Density-matrix bounds for doublet AlSi as its bond stretches, (7e, 8o)

The bond length is set to r = 1.9, 2.26, 2.7, 3.3, 3.8, 4.5 and 5.6 Å. At each point H is the Coulomb Hamiltonian of 7 electrons in the 8 natural orbitals of a ²B₂ CASSCF/cc-pVDZ solution, with 10 inner orbitals (6 a₁, 2 b₁, 2 b₂) kept full. This finite model is defined by its integrals in double precision, and its lower bounds say nothing about the continuum.

Orbitals at 2.26 Å (C2v labels; main atomic weights):
1 (a₁): σ; Si 3s 59%, Al 3s 27%
2 (b₁): π; Si 3p 59%, Al 3p 41%
3 (a₁): nonbonding σ; Al 3s 46%, Si 3s 23%, Si 3p 23%
4 (b₂): π; Si 3p 72%, Al 3p 27%
5 (a₁): σ; Si 3p 45%, Al 3p 36%
6 (b₁): π*; Al 3p 58%, Si 3p 41%
7 (b₂): π*; Al 3p 66%, Si 3p 28%
8 (a₁): σ*; Al 3p 33%, Si 3p 25%, non-valence 20%

E(r) is H's lowest doublet eigenvalue, in millihartree (mEh) from −530.701 hartree. The correlation energy will mean its depth below Φ, the high-spin determinant of these orbitals with most weight in that state. How do the lower bounds hold up along this path, and what do they prove about its shape?

Energy bounds are rounded outwards (lower ones down, upper ones up). The gaps and percentages that follow come from the printed numbers.

⟨H⟩ is linear in the one- and two-electron density matrices (the moments), so its minimum under conditions that every state obeys is a lower bound, here certified in interval arithmetic. The minimizing moments are called the optimum. With annihilators a, occupations n = a†a and their total N, ⟨B†B⟩ ≥ 0 for any linear combination B of monomials aa (D), a†a† (Q) or a†a (G). For aaa (T1) or a†aa (T2), the three-electron terms cancel in ⟨B†B + BB†⟩ ≥ 0. With S_z = S = 1/2, the sum rules are ⟨X(N↑ − 4)⟩ = ⟨X(N↓ − 3)⟩ = ⟨XS₊⟩ = 0 for X = 1 or a†a.

Full CI gives the trial state Ψ (²B₂), which is numerically exact, so the gaps below are the lower bounds' own slack.
r | natural occupations | weight of Φ | correlation energy | E ≤
1.9 Å | 1.98 1.93 1.81 0.98 0.17 0.08 0.04 0.01 | 0.85 | 90.7 | −41.766
2.26 Å | 1.97 1.87 1.82 0.98 0.17 0.12 0.05 0.02 | 0.83 | 95.8 | −96.23
2.7 Å | 1.98 1.92 1.87 1.00 0.07 0.06 0.06 0.03 | 0.89 | 61.9 | −99.889
3.3 Å | 1.96 1.92 1.86 1.00 0.10 0.06 0.06 0.06 | 0.86 | 66.7 | −84.498
3.8 Å | 1.96 1.91 1.74 1.00 0.24 0.05 0.05 0.05 | 0.79 | 76.4 | −69.049
4.5 Å | 1.96 1.91 1.46 1.00 0.54 0.05 0.05 0.05 | 0.62 | 99.7 | −57.378
5.6 Å | 1.96 1.91 1.16 1.00 0.84 0.05 0.05 0.04 | 0.43 | 136 | −53.258
At 5.6 Å, Φ is a poor reference. It may lie well above the Hartree–Fock determinant, which would make the relative gaps there look smaller.

Lower bounds, with each gap as a share of the correlation energy:
r | DQ | DQG | DQG+T1 | DQG+T1+T2
1.9 Å | −537 (546%) | −68.7 (30%) | −56.98 (17%) | −43.516 (1.9%)
2.26 Å | −730 (662%) | −131.2 (37%) | −117.1 (22%) | −99.05 (2.9%)
2.7 Å | −850 (1212%) | −113.33 (22%) | −106.61 (11%) | −100.129 (0.39%)
3.3 Å | −1050 (1448%) | −95.10 (16%) | −90.27 (8.7%) | −84.693 (0.29%)
3.8 Å | −1166 (1436%) | −77.76 (11%) | −73.95 (6.4%) | −69.172 (0.16%)
4.5 Å | −1297 (1243%) | −65.79 (8.4%) | −61.40 (4.0%) | −57.436 (0.058%)
5.6 Å | −1445 (1023%) | −61.43 (6.0%) | −56.34 (2.3%) | −53.273 (0.011%)
mean seconds | 0.3 | 0.5 | 0.9 | 7.2

Next is the DQG optimum, uncertified. An eigenvalue is the least value of a condition's mean square over B with coefficients of norm 1 (– if above −10⁻⁵). At 1.9 Å, 2.26 Å and 2.7 Å another doublet is so close that the optimum may resemble a mixture of states.
r | DQG gap | largest difference from Ψ's occupations | T1 eigenvalue | T2 eigenvalue | gap closed by T1
1.9 Å | 26.934 | 0.36 | −0.031 | −0.034 | 44%
2.26 Å | 34.97 | 0.46 | −0.042 | −0.048 | 40%
2.7 Å | 13.441 | 0.096 | −0.024 | −0.036 | 50%
3.3 Å | 10.602 | 0.076 | −0.024 | −0.037 | 46%
3.8 Å | 8.711 | 0.056 | −0.020 | −0.036 | 44%
4.5 Å | 8.412 | 0.034 | −0.021 | −0.043 | 52%
5.6 Å | 8.172 | 0.032 | −0.020 | −0.046 | 62%

At 2.26 Å, where the DQG gap is largest in mEh, Ψ has the leading weights |22210000⟩ 0.826, |22012000⟩ 0.039, |21111100⟩ 0.032 (digits are occupations of that point's natural orbitals, in order). The DQG optimum violates T1, for example on orbitals 2, 4 [π] and 6 [π*]. For B = a₆↑a₄↑a₂↑ (braces are anticommutators), {B†, B} = n₂↑n₄↑n₆↑ + (1−n₂↑)(1−n₄↑)(1−n₆↑) = 1 − n₂↑ − n₄↑ − n₆↑ + n₂↑n₄↑ + n₂↑n₆↑ + n₄↑n₆↑ has the mean 0.010 in Ψ, but −0.016 in that optimum. Alone, this inequality gives E ≥ −130.9, closing 0.9% of the gap.

That optimum also violates T2, for example on orbitals 2 [π] and 6, 7 [π*]. For B = a†₇↑a₆↑a₂↑, {B†, B} = n₂↑n₆↑(1−n₇↑) + (1−n₂↑)(1−n₆↑)n₇↑ = n₇↑ + n₂↑n₆↑ − n₂↑n₇↑ − n₆↑n₇↑ has the mean 0.015 in Ψ, but −0.015 in that optimum. Alone, this inequality gives E ≥ −131.0, closing 0.6% of the gap.

At 5.6 Å, Ψ has the leading weights |22210000⟩ 0.434, |22012000⟩ 0.283, |22111000⟩ 0.217. The DQG optimum violates T1, for example on orbitals 1 [Si 3sσ], 3 [σ] and 8 [Si 3pπ]. For B = a₈↓a₃↓a₁↓, {B†, B} = n₁↓n₃↓n₈↓ + (1−n₁↓)(1−n₃↓)(1−n₈↓) = 1 − n₁↓ − n₃↓ − n₈↓ + n₁↓n₃↓ + n₁↓n₈↓ + n₃↓n₈↓ has the rounded mean 0.000 in Ψ, but −0.011 in that optimum. Alone, this inequality gives E ≥ −61.35, closing 1.0% of the gap.

One point's lower bound and another's upper bound enclose E(5.6 Å) − E(2.7 Å), which the trial energies put at 46.631.
conditions | at least | at most | width over that
DQG | −61.43 − (−99.889) = 38.459 | −53.258 − (−113.33) = 60.072 | 46%
DQG+T1 | −56.34 − (−99.889) = 43.549 | −53.258 − (−106.61) = 53.352 | 21%
DQG+T1+T2 | −53.273 − (−99.889) = 46.616 | −53.258 − (−100.129) = 46.871 | 0.55%
DQG+T1+T2 proves that 2.7 Å is the lowest of these points in this orbital space, whereas DQG+T1 cannot rule out 2.26 Å. That order need not hold for the real molecule.